Replacing the long-range repulsion in a C₈H₈ non-Kekulé diradical with one triangle by a short-range lower bound

The molecule is C₈H₈, with the SMILES [CH2]C=C1C=C1C([CH2])=C. Its eight carbons, numbered in that order, have one π orbital each, and the eight bonds are 1–2–…–7, 3–5 and 6–8. The Hamiltonian is H = −t Σ hᵢⱼ + U Σ nᵢ↑nᵢ↓ + Σ Vᵢⱼ(nᵢ − 1)(nⱼ − 1), where hᵢⱼ = Σσ (c†ᵢσ cⱼσ + h.c.) hops along a bond. Here t = 2.4 eV and U = 11.26 eV. The geometry is idealized as flat, with bonds of 1.4 Å, regular rings, radial bonds from the rings and 120° angles in the chains; 1–2–3–5 and 3–5–6–7 are trans. The last sum has each pair of atoms once. At r Å apart, Vᵢⱼ is Ohno's form U/√(1 + (Ur/14.4)²) rounded to 0.01 eV, which at the shortest distances gives 7.59 eV at 1.40 Å, 5.25 eV at 2.425 Å and 4.81 eV at 2.705 Å.

E₀ is the lowest energy of this finite Pariser–Parr–Pople model with eight π electrons. How much of the repulsion can a short-range model keep, while staying below it as an operator?

Bounds are rounded outwards (lower ones down, upper ones up), and the uniform repulsion W is rounded down. Errors come from the printed numbers.

Up to one-body terms the repulsion is ½Σᵢⱼ Vᵢⱼnᵢnⱼ, with Vᵢᵢ = U. Its rows are:
atom 1: 11.26, 7.59, 5.25, 4.01, 3.57, 2.75, 2.26, 2.57
atom 2: 7.59, 11.26, 7.59, 4.81, 4.81, 3.57, 2.75, 3.37
atom 3: 5.25, 7.59, 11.26, 7.59, 7.59, 4.81, 3.57, 4.01
atom 4: 4.01, 4.81, 7.59, 11.26, 7.59, 4.81, 4.01, 3.57
atom 5: 3.57, 4.81, 7.59, 7.59, 11.26, 7.59, 5.25, 5.25
atom 6: 2.75, 3.57, 4.81, 4.81, 7.59, 11.26, 7.59, 7.59
atom 7: 2.26, 2.75, 3.57, 4.01, 5.25, 7.59, 11.26, 5.25
atom 8: 2.57, 3.37, 4.01, 3.57, 5.25, 7.59, 5.25, 11.26

Put xᵢ = nᵢ − ρᵢ, with ρ = (1.03, 1.04, 1.03, 0.83, 1.02, 1.02, 1.02, 1.01) rounded from the density of H's numerical ground state and adjusted so that Σxᵢ = 0; all eigenvalues below are on such neutral vectors. If V − W is positive semidefinite on them, dropping ½x·(V − W)x can only lower the energy. This is Onsager's argument, and it leaves the repulsion W and a one-body potential. The simpler model's ground state, tried in the full H, also gives an upper bound. A uniform on-site W can be as large as V's least eigenvalue, 1.964 eV, whose charge pattern is (0.09, −0.23, 0.40, 0.08, −0.57, 0.61, −0.19, −0.19). With W = 1.96 eV, the dropped term's mean in H's numerical ground state is spread over V's eigenvectors as follows.

eigenvalue v | ⟨x²⟩ along it | ½(v − 1.96)⟨x²⟩
1.964 | 0.5673 | 0.001
2.342 | 0.6368 | 0.122
3.811 | 0.4385 | 0.406
4.305 | 0.4570 | 0.536
6.078 | 0.2437 | 0.502
9.526 | 0.1507 | 0.570
15.552 | 0.0597 | 0.406

A small semidefinite program then chooses, for each of three ranges, a W that is positive semidefinite on neutral vectors and makes that mean nearly least, and V − W ⪰ 0 is checked exactly after rounding. The table has each entry where some W isn't 0.

atom or pair | V | W on-site | W up to one bond | W up to two bonds
1 | 11.26 | 4.49 | 6.33 | 8.25
2 | 11.26 | 1.50 | 5.08 | 6.51
3 | 11.26 | 1.83 | 4.10 | 5.31
4 | 11.26 | 3.04 | 6.06 | 5.70
5 | 11.26 | 2.50 | 4.47 | 6.85
6 | 11.26 | 0.37 | 4.34 | 8.53
7 | 11.26 | 5.50 | 5.06 | 8.58
8 | 11.26 | 5.74 | 5.81 | 9.10
1–2 | 7.59 | 0 | 2.26 | 3.82
2–3 | 7.59 | 0 | 1.28 | 2.27
3–4 | 7.59 | 0 | 1.82 | 2.16
3–5 | 7.59 | 0 | 1.52 | 2.56
4–5 | 7.59 | 0 | 2.17 | 2.66
5–6 | 7.59 | 0 | 1.25 | 4.04
6–7 | 7.59 | 0 | 1.33 | 5.26
6–8 | 7.59 | 0 | 1.82 | 5.26
1–3 | 5.25 | 0 | 0 | 0.83
2–4 | 4.81 | 0 | 0 | 0.13
2–5 | 4.81 | 0 | 0 | 0.48
3–6 | 4.81 | 0 | 0 | 0.57
4–6 | 4.81 | 0 | 0 | 0.76
5–7 | 5.25 | 0 | 0 | 1.96
5–8 | 5.25 | 0 | 0 | 2.11
7–8 | 5.25 | 0 | 0 | 3.46

Each interacting model's energy is certified by Cholesky factorization in every spin sector, in about 6.6 s. The best determinant found, with Sᶻ = 1, gives −14.592 eV, which is 0.751 eV above the last row's upper bound. Errors are measured from that bound, as shares of this correlation energy.

W | largest eigenvalue of V − W | dropped term's mean in H's state | Σ⟨nᵢ↑nᵢ↓⟩ in the simpler model | E₀ ≥ | E₀ ≤ | lower bound's error
none (Hartree) | 15.55 | 5.045 | 2.15 | −22.781 | −12.213 | 990%
uniform on-site | 13.59 | 2.543 | 1.89 | −18.829 | −13.149 | 464%
on-site | 12.63 | 1.587 | 1.43 | −17.247 | −14.921 | 254%
up to one bond | 8.00 | 0.639 | 1.36 | −16.034 | −15.282 | 92%
up to two bonds | 1.46 | 0.208 | 1.32 | −15.560 | −15.334 | 29%
all of V | 0.00 | 0.000 | 1.29 | −15.344 | −15.343 | –

A lower bound loses the dropped mean plus whatever the simpler model gains by relaxing: in the row “uniform on-site”, 2.543 + 0.943 = 3.486 eV. Cutting V off in the fluctuations x, while keeping the one-body potential, isn't safe. Taking U alone or U and the bonds' Vᵢⱼ as W leaves least eigenvalues of −9.30 and −11.27 eV in V − W, and gives energies of about −8.752 and −15.843 eV, the first of which is above E₀. The uniform model's lowest state is a singlet, while the full model's is a triplet.